Seven quantum particles joined as a network of 9 bonds: bounds from springs

Seven distinguishable particles of mass 1 move in the two-dimensional continuum at zero total momentum. They are bonded along 12, 16, 23, 27, 34, 35, 45, 56, 67, and H = Σpᵢ²/2mᵢ + Σ_bonds v(r), with ħ = 1. Bound the ground-state energy E for v = −1/r and v = r⁶.

Bounds are rounded outwards (lower ones down, upper ones up), and the constants in their formulas in the safe direction. Percentages come from the printed numbers.

If the kinetic energy is at least Σap², with each p conjugate to its bond, then E is at least the sum of the lowest levels e(a) of ap² + v. The naive split divides each particle's 1/2m equally among its bonds. Any springs kr²/2 on the bonds give a split that wastes nothing: if their ground state has ⟨r²⟩ = D on a bond, then a = kD²/2 and p = Σₗ⟨rₗ·r⟩pₗ/⟨r²⟩ (optimized Hall–Post). In the tables D, a and e are rounded down in turn, and sums count each bond of a row. For k = 1 the normal modes' z = ω² solve (z − 2)(z² − 7z + 11)(z³ − 9z² + 23z − 14) = 0, and are 0.885, 2, 2.38, 3.25, 4.62, 4.86, so Σω = ΣD ≈ 10.1.
bonds | naive a | D | a
12, 16, 27, 67 | 1/4 + 1/6 = 5/12 | 1.13997 | 0.64976
23, 56 | 1/6 + 1/6 = 1/3 | 1.12533 | 0.63318
34, 45 | 1/6 + 1/4 = 5/12 | 1.10688 | 0.61259
35 | 1/6 + 1/6 = 1/3 | 1.03161 | 0.53210

For v = −1/r, scaling gives e(a) = −1/a. The best springs obey k ∝ 1/D^(3/2), solved by iteration (0.06 s) and rounded.
bond | naive e | e at k = 1 | tuned k | D | a | e
12 (×4) | −2.400 | −1.5391 | 0.72 | 1.3370 | 0.6435 | −1.5541
23 (×2) | −3.000 | −1.5794 | 0.78 | 1.2671 | 0.6261 | −1.5972
34 (×2) | −2.400 | −1.6325 | 0.87 | 1.1802 | 0.6058 | −1.6508
35 | −3.000 | −1.8794 | 1 | 1.0752 | 0.5780 | −1.7302
Summing over bonds gives E ≥ −23.400 (naive), −14.4596 (k = 1) and −14.4426 (tuned k). Parabolas α + 0.65 kr²/2 that touch v lie above it, so envelope theory gives Σα + Σω ≤ −10.830 + 8.957 × √0.65, and E ≤ −3.608. A Gaussian with variances sD has ⟨H⟩ ≤ 2.2391/s − 10.078/√s, so E ≤ −11.340 at s = 0.197. Write it as exp(−ρ²/4s). Any function of this hyperradius ρ sees at most −0.74637∇² − 32.674/ρ in 12 dimensions, the operator that reproduces those terms, so E ≤ −11.821.
Thus −14.4426 ≤ E ≤ −11.821. Relative to the best upper bound, the three splits fall short by 98%, 22% and 22%, and the envelope misses by 69%. Tuning the springs closes under 1% of the gap left at k = 1.

For v = r⁶, scaling gives e(a) ≥ 2.60938 a^(3/4). The best springs obey k ∝ D², solved by iteration (0.07 s) and rounded.
bond | naive e | e at k = 1 | tuned k | D | a | e
12 (×4) | 1.353 | 1.8884 | 1 | 1.14103 | 0.65097 | 1.8910
23 (×2) | 1.144 | 1.8521 | 0.99 | 1.13519 | 0.63788 | 1.8624
34 (×2) | 1.353 | 1.8068 | 0.98 | 1.12515 | 0.62032 | 1.8238
35 | 1.144 | 1.6256 | 0.88 | 1.07064 | 0.50435 | 1.5616
Summing over bonds gives E ≥ 11.550 (naive), 16.4970 (k = 1) and 16.4980 (tuned k). Parabolas α + 2.79 kr²/2 that touch v lie below it, so envelope theory gives Σα + Σω ≥ −5.541 + 9.959 × √2.79, and E ≥ 11.093. A Gaussian with variances sD has ⟨H⟩ ≤ 2.4899/s + 621.33 s³, so E ≤ 17.366 at s = 0.191. Functions of its hyperradius see at most −0.82997∇² + 0.23115 ρ⁶ in 12 dimensions, so E ≤ 17.073.
Thus 16.4980 ≤ E ≤ 17.073. Relative to the best upper bound, the three splits fall short by 32%, 3.4% and 3.4%, and the envelope misses by 35%. Tuning the springs closes under 1% of the gap left at k = 1.